¹⁹N in the p1/2–s1/2–d5/2 shell model with a Gaussian force, spin 3/2

¹⁹N is modelled as one proton and six neutrons outside an inert ¹²C core, in the finite basis of the orbits 0p1/2, 1s1/2 and 0d5/2 at ε = 0, 3.1 and 3.9 MeV. They interact only through the force v exp(−r₁₂²/b²), for oscillator orbitals of length b, with v = −30, −30, 0 and 0 MeV in triplet-even, singlet-even, triplet-odd and singlet-odd states. Bound E, the lowest of the 58 levels with spin I = 3/2 and either parity.

After allowing for any numerical error, bounds are rounded outwards (lower ones down, upper ones up). Gaps come from the printed numbers, and each set of other percentages is rounded to sum to 100%, counting any unlisted rest.

Diagonal elements of the interaction V, in MeV:
p1/2–p1/2, J = 0, 1: −1.71, −2.57
p1/2–s1/2, J = 0, 1: −2.89, −1.92 (T = 0) and 0, −0.96 (T = 1)
p1/2–d5/2, J = 2, 3: −2.52, −2.14 (T = 0) and −0.09, −1.50 (T = 1)
s1/2–s1/2, J = 0, 1: −2.44, −2.44
s1/2–d5/2, J = 2, 3: −0.93, −2.32 (T = 0) and −1.39, 0 (T = 1)
d5/2–d5/2, J = 0…5: −2.48, −1.45, −0.89, −1.20, −0.47, −2.35
Between J = 0 pairs in p1/2, s1/2, d5/2, V ≈ [−1.71, −0.39, −1.60; −0.39, −2.44, −0.80; −1.60, −0.80, −2.48].

Average over all determinants of protons (p1/2)¹, neutrons (p1/2)² (s1/2)² (d5/2)². Pair counts times means of the unrounded V, isospin 0 then 1, are 1.5·(−2.5660) + 1.5·(−1.7107) for p1/2–p1/2, 1·(−2.1651) + 5·(−0.7217) for p1/2–s1/2, 1·(−2.2987) + 5·(−0.9088) for p1/2–d5/2, 1·(−2.4413) for s1/2–s1/2, 4·(−0.5791) for s1/2–d5/2 and 1·(−0.7441) for d5/2–d5/2. With Σε = 14, this centroid, taken without regard to spin, is −10.53.

H is the sum over 21 pairs of V + (ε₁ + ε₂)/6, whose lowest eigenvalues, with their (J, T), are at least −3.413 (0⁺, 1), −2.944 (1⁺, 0), −2.371 (0⁻, 0) and −1.874 (2⁻, 0). So E ≥ 21·(−3.413) ≥ −71.68. By Sasaki's bound one pair state holds at most (7 − 1)/2 = 3 pairs, so filling the multiplets gives E ≥ 9·(−3.413) + 9·(−2.944) + 3·(−2.371) ≥ −64.33.

Minimizing ⟨H⟩ over two-body density matrices that obey necessary conditions gives a lower bound. Coupled to good angular momentum, the matrix has 30 entries, with ⟨I²⟩ = 15/4 (which fixes the spin only on average) and ⟨T²⟩ ≥ 35/4. D, Q and G require ⟨O†O⟩ ≥ 0 for O = aa, a†a† and a†a, and T1 and T2 require ⟨O†O + OO†⟩ ≥ 0 for a†a†a† and a†a†a, in blocks labelled by the rank, parity and isospin of O. Where a row's optimum clearly violates a block not yet imposed, one is named. The last row gives up isospin averaging, to fix exactly Z = 1 valence proton.
conditions | blocks, largest size | E ≥ | gap | violated eigenvalue | time
D | 16, 3 | −57.04 | 1093% | G(1⁺, 0): −4.7 | 20 ms
DQ | 32, 3 | −50.52 | 937% | G(1⁺, 0): −2.5 | 30 ms
DG | 36, 3 | −15.52 | 102% | Q(1⁻, 0): −0.054 | 40 ms
DQG | 52, 3 | −15.51 | 101% | T2(1/2⁺, 1/2): −0.19 | 50 ms
+T1 | 75, 8 | −15.39 | 99% | T2(1/2⁺, 1/2): −0.12 | 90 ms
+T2 | 102, 24 | −14.70 | 82% | – | 0.2 s
+sharp Z | 110, 48 | −12.96 | 41% | – | 2 s
From above, diagonalization in the better parity sector (138 states, 60 ms) gives −11.26. So −12.96 ≤ E ≤ −11.26 MeV, with the lower bound from the +sharp Z row, whose own certificate isn't printed. Gaps to that upper bound are shares of 4.19 MeV, the depth of V's lowest eigenvalue.

In the trial state, the DQG certificate's squares make up its gap of 4.25 MeV (G 93%, D 6%, Q 1%). Of its 20 G blocks, these matter most. Listed, from unrounded values, are the lowest eigenvalue at the DQ optimum, the MeV lost if the block is dropped, its squares' value in the trial state, and the main transitions in its leading square.
block | eigenvalue | loss | value | transitions
(1⁺, 0) | −2.50 | 6.6 | 1.96 | 44% p1/2→p1/2, 32% d5/2→d5/2, 24% s1/2→s1/2
(2⁻, 0) | −1.01 | 2.7 | 0.24 | 97% d5/2→p1/2
(3⁻, 0) | −0.84 | 1.9 | 0.52 | 84% d5/2→p1/2, 16% p1/2→d5/2
(3⁺, 0) | −0.95 | 1.7 | 0.69 | 48% d5/2→s1/2, 42% d5/2→d5/2, 10% s1/2→d5/2
(0⁻, 0) | −2.19 | 0.90 | 0.03 | 99% s1/2→p1/2
(1⁻, 0) | −2.19 | 0.66 | 0.12 | 90% s1/2→p1/2, 10% p1/2→s1/2
(0⁺, 1) | −0.10 | 0.038 | 0.30 | 92% p1/2→p1/2, 8% s1/2→s1/2

The orbits' occupations (uncertified), and the number of pairs in the fullest J = 0 isotriplet:
optimum | p1/2 | s1/2 | d5/2 | pairs
DQ | 2.00 | 2.00 | 3.00 | 14.31
DQG | 2.85 | 1.54 | 2.61 | 2.41
+T1 | 2.88 | 1.58 | 2.53 | 2.39
+T2 | 2.97 | 1.62 | 2.41 | 2.20
diagonalization | 2.95 | 1.65 | 2.41 | 1.47

With ⟨H⟩ ≤ −11.26 added, the last rung proves that the lowest state has, on average, 2.30 to 3.01 nucleons in p1/2, 0.09 to 2.39 in s1/2 and 1.99 to 4.00 in d5/2.